19 + 2 unequal charges on the sphere S² with the Coulomb repulsion 1/r

21 classical particles lie on the unit sphere in ℝ³: 19 of kind A with charge q = 1 and 2 of kind B with charge q = 4. A pair at chord distance r has the energy qq′ times 1/r. Enclose the lowest total energy E₀.

Bounds are rounded outwards (lower ones down, upper ones up). Unless stated otherwise, gaps come from the printed bounds.

With t = x·y = 1 − r²/2, two unit charges have f(t) = 1/(2 − 2t)^(1/2). The zonal polynomials of S² are P₁ = t, P₂ = (3t² − 1)/2, P₃ = (5t³ − 3t)/2, P₄ = (35t⁴ − 30t² + 3)/8, … By the addition theorem, Σ_ij z_i z_j P_k(t_ij) ≥ 0 for any weights z.

First take z = q. Then any h = Σ c_k P_k ≤ f with c₁, c₂, … ≥ 0 gives E₀ ≥ [729c₀ − 51h(1)]/2, as Σq = 27 and Σq² = 51. That is the Delsarte–Yudin problem for M = 243/17 ≈ 14.294 equal particles. If their low multipoles vanished, a particle's partners would have Σ t^j = M⟨t^j⟩ − 1, with the uniform average ⟨t^j⟩, that is −1, 3.7647, −1, 1.8588, −1, 1.042, … The best h of degree m touches f at the nodes t of their Gauss or Radau rule, with weights w, and proves 25.5 Σ w f. The table uses the unrounded t and w.
m | t (w) | f(t) | lower bound
1 | −0.075 (13.29) | 0.6819 | 231.1
2 | −1 (3.26), 0.225 (10.04) | 0.5000, 0.8032 | 247.0
3 | −0.624 (6.37), 0.430 (6.92) | 0.5548, 0.9367 | 255.49
4 | −1 (1.34), −0.395 (6.34), 0.506 (5.62) | 0.5000, 0.5986, 1.006 | 257.93
5 | −0.849 (2.75), −0.250 (5.47), 0.533 (5.07) | 0.5200, 0.6323, 1.035 | 258.53

A single h touches f at the same t for all pairs, whatever their charges. Instead give pairs of the kinds a and b their own h_ab = c_ab + Σ G_k[a, b] P_k ≤ f. If the matrices G_k are positive semidefinite, each multipole term T_k = ½ Σ_ij q_i q_j G_k[a_i, a_j] P_k(t_ij) is nonnegative, and E is a constant plus Σ_pairs qq′(f − h_ab) + Σ T_k. A certificate of degree 4, checked in interval arithmetic, is
h_AA = 0.85069 + 0.5977 P₁ + 0.3779 P₂ + 0.2105 P₃ + 0.0796 P₄
h_AB = 0.82488 + 0.5057 P₁ + 0.2587 P₂ + 0.1019 P₃ + 0.024 P₄
h_BB = 0.79289 + 0.4279 P₁ + 0.1771 P₂ + 0.0494 P₃ + 0.0073 P₄
The G_k pass an exact positivity test, with determinants 2.3×10⁻⁵, 4.0×10⁻⁷, 1.5×10⁻⁵, 5.1×10⁻⁶. The constant is qq′c_ab for each pair, less ½q² Σ_k G_k[a, a] for each particle:
E₀ ≥ 171 × 0.85069 + 152 × 0.82488 + 16 × 0.79289 − 9.5 × 1.2657 − 16 × 0.6617 = 260.92464.

Semidefinite programs give the best certificates. The middle columns are the dual optimum's nearest shell with at least 0.05 partners, as t (partners), and are uncertified.
degree | A around A | A around B | B around B | lower bound | seconds
1 | −0.007 (18) | −0.13 (19) | −0.267 (1) | 231.6 | 0.07
2 | 0.317 (13.78) | 0.14 (13.88) | −0.077 (1) | 248.1 | 0.1
4 | 0.64 (7.05) | 0.344 (10.26) | 0.005 (0.19) | 260.95 | 0.2
6 | 0.717 (4.88) | 0.44 (8.12) | −0.583 (0.63) | 263.554 | 0.2
8 | 0.727 (4.52) | 0.472 (7.2) | −0.912 (1) | 263.864 | 0.3
13 | 0.73 (4.42) | 0.474 (7.1) | −0.549 (0.36) | 263.904 | 0.6
22 | 0.731 (4.42) | 0.474 (7.1) | −0.538 (0.35) | 263.905 | 1.1

The best of 800 numerical descents (point group Cs) has its nearest pairs in these ranges (up to four in a row).
pairs | t (partners) | energy of all such pairs
A around A | 0.78 to 0.62 (4.53), 0.39 to −0.02 (5.68), −0.1 (0.21), −0.16 (0.21) | 141.687
A around B | 0.5 to 0.42 (7), −0.09 to −0.17 (6), −0.33 (0.5), −0.64 to −0.75 (4.5) | 113.029
B around B | −0.47 (1) | 9.319
So 263.905 ≤ E₀ ≤ 264.035. Relative to the correlation energy (the 74.97 saved over random positions), the gap is 7.3% with a single h of degree 5, and with matrices 43% at degree 1, 21% at 2, 4.1% at 4, 0.64% at 6, 0.23% at 8, 0.17% at 13 and 0.17% at 22.

From unrounded values, the last gap comes from f − h on AA pairs (45%), T₄ (9%), T₅ (9%), T₇ (8%) and other terms, each no larger (29% in all). In the degree-22 certificate, the top eigenvectors of G₁, G₂, …, times the charges, weight a B 3.18, 2.42, 1.56, 0.63, −0.25, −1.07, −1.68 times as much as an A, against the charge ratio 4.